He₂³⁺ along a magnetic field of 2.4e10 T

Nuclei of charges 2 and 2 are fixed on the z axis at −0.035 and 0.035, at distances r₁ and r₂ from the electron. In atomic units the nonrelativistic electron has H = ½(p + A)² − 50000 − 2/r₁ − 2/r₂, with A = 50000(−y, x, 0), so B = 100000, and the lowest Landau level is at 0. In the 3D continuum, enclose E, the second level with L_z = −1.

Bounds, including those on constants and percentages, are rounded outwards (lower ones down, upper ones up), as are the least and greatest depths. Gaps and percentages come from the printed numbers.

The Landau level n costs 100000n. Let Vₙ(z) be the attraction's element between levels 0 and n. A unit charge at the origin has V₀ = √50000·[(1 − 2ζ²)g + 2ζ]/2, with ζ = √50000·|z| and g = √π exp(ζ²) erfc ζ. That peaks at ½√(50000π) ≤ 199, where (Vₙ/V₀)² = 1/8, 3/64 and 25/1024 for n = 1, 2, 3, and falls as 1/|z| − 0.00002/|z|³. On n ≥ 1, a computed matrix norm gives 1/r ≤ 0.73n√B, so the attraction uses at most 4·0.73/√100000 ≤ 0.0093 of those levels' cost. Completing the square on them puts E between the second levels of the 1D wells V₀ (of all the nuclei) and
  W = V₀ + Y/0.9907,  Y = Σ Vₙχₙ over all n ≥ 1.
Freezing z gives χₙ = Vₙ/(100000n), and Schur's test allows the smoothed χₙ = (100000n + ½p_z²)⁻¹Vₙ. The table's Y is summed from unrounded Vₙ.
z | axial attraction | V₀ | V₁ | V₂ | frozen Y | smoothed Y
0 | 114 | 112 | 1.23 | 0.034 | 1.5e-5 | 1.6e-5
0.035 | ∞ | 425 | 140 | 86 | 0.26 | 0.19
0.0365 | 1360 | 396 | 115 | 63 | 0.16 | 0.14
0.038 | 694 | 349 | 80.3 | 37 | 0.073 | 0.073
0.041 | 360 | 266 | 37.4 | 12 | 0.015 | 0.018
0.047 | 191 | 173 | 10.2 | 1.6 | 0.0011 | 0.0014
0.065 | 86.7 | 85.2 | 0.981 | 0.035 | 9.6e-6 | 1.0e-5
0.155 | 27.2 | 27.2 | 0.0204 | 4.5e-5 | 4.2e-9 | 4.2e-9

The nodes of u″ = −q²u, q² = 2(depth + ε), count the levels below ε. Take ε = −21.7 with the frozen W's greatest depth in each step, and ε = −4.9 with V₀'s least. Start from u(0) = 0, by symmetry, and carry q and u′/u unrounded.
z | greatest | q | final u′/u | least | q | final u′/u
0 to 0.03 | 295 | 23.4 | 27.7 | 112 | 14.6 | 31.2
0.03 to 0.038 | 426 | 28.4 | 17.2 | 294 | 24.0 | 21.1
0.038 to 0.046 | 349 | 25.6 | 10.4 | 183 | 18.9 | 15.6
0.046 to 0.06 | 185 | 18.1 | 5.02 | 98.4 | 13.7 | 10.6
0.06 to 0.08 | 98.7 | 12.4 | 1.70 | 61.2 | 10.6 | 6.85
0.08 to 0.1 | 61.4 | 8.91 | 0.0953 | 45.3 | 8.99 | 4.58
0.1 to 0.14 | 45.5 | 6.90 | −1.85 | 30.3 | 7.13 | 2.10
0.14 to 0.19 | 30.5 | 4.20 | −3.03 | 21.7 | 5.80 | 0.333
0.19 to 0.26 | 21.8 | 0.447 | −3.86 | 15.6 | 4.63 | −1.19
0.26 to 0.39 | 15.7 | 3.46i | −4.53 | 10.3 | 3.29 | −3.22
Beyond 0.39 the depths 10.4 and 0 add a node if u′/u < −4.75 and −3.13. With 0 and 1 nodes in z > 0, −21.7 ≤ E ≤ −4.9.

With fine steps, and χ₁ to χ_N smoothed and used in the trial f(z)(|0⟩ + Σχₙ|n⟩):
N | lower | upper | gap/binding | seconds
0 | −11.5434 | −11.5402 | 0.028% | 0.6
1 | −11.5433 | −11.5410 | 0.020% | 0.6
3 | −11.5432 | −11.5411 | 0.018% | 0.6
10 | −11.5432 | −11.5412 | 0.017% | 0.7
Relative gaps use the electron's binding energy at the best upper bound, 11.5412, or about 314 eV. The adiabatic approximation, which keeps V₀ alone, has its level between −11.5423 and −11.5402. So the fine steps account for a gap of at most 0.019%, and that approximation misses at most 0.026% of the binding.

The adiabatic state has ⟨V₀⟩ ≈ 29.6 and √⟨z²⟩ ≈ 0.318 (uncertified), and rms distance from the axis √(4/100000) ≈ 0.00632.

At spacing R the nuclei repel with 4/R:
R | E from | to | total from | to
0.0175 | −8.096 | −8.093 | 220.475 | 220.479
0.035 | −8.593 | −8.590 | 105.692 | 105.696
0.0525 | −9.630 | −9.628 | 66.560 | 66.563
0.07 | −11.544 | −11.541 | 45.598 | 45.602
0.105 | −19.080 | −19.076 | 19.015 | 19.020
0.14 | −29.525 | −29.520 | −0.954 | −0.948
0.28 | −53.359 | −53.352 | −39.074 | −39.066
These points don't bracket a minimum. A lone He⁺ with L_z = −1 has its lowest level between −55.260 and −55.254, below every total here.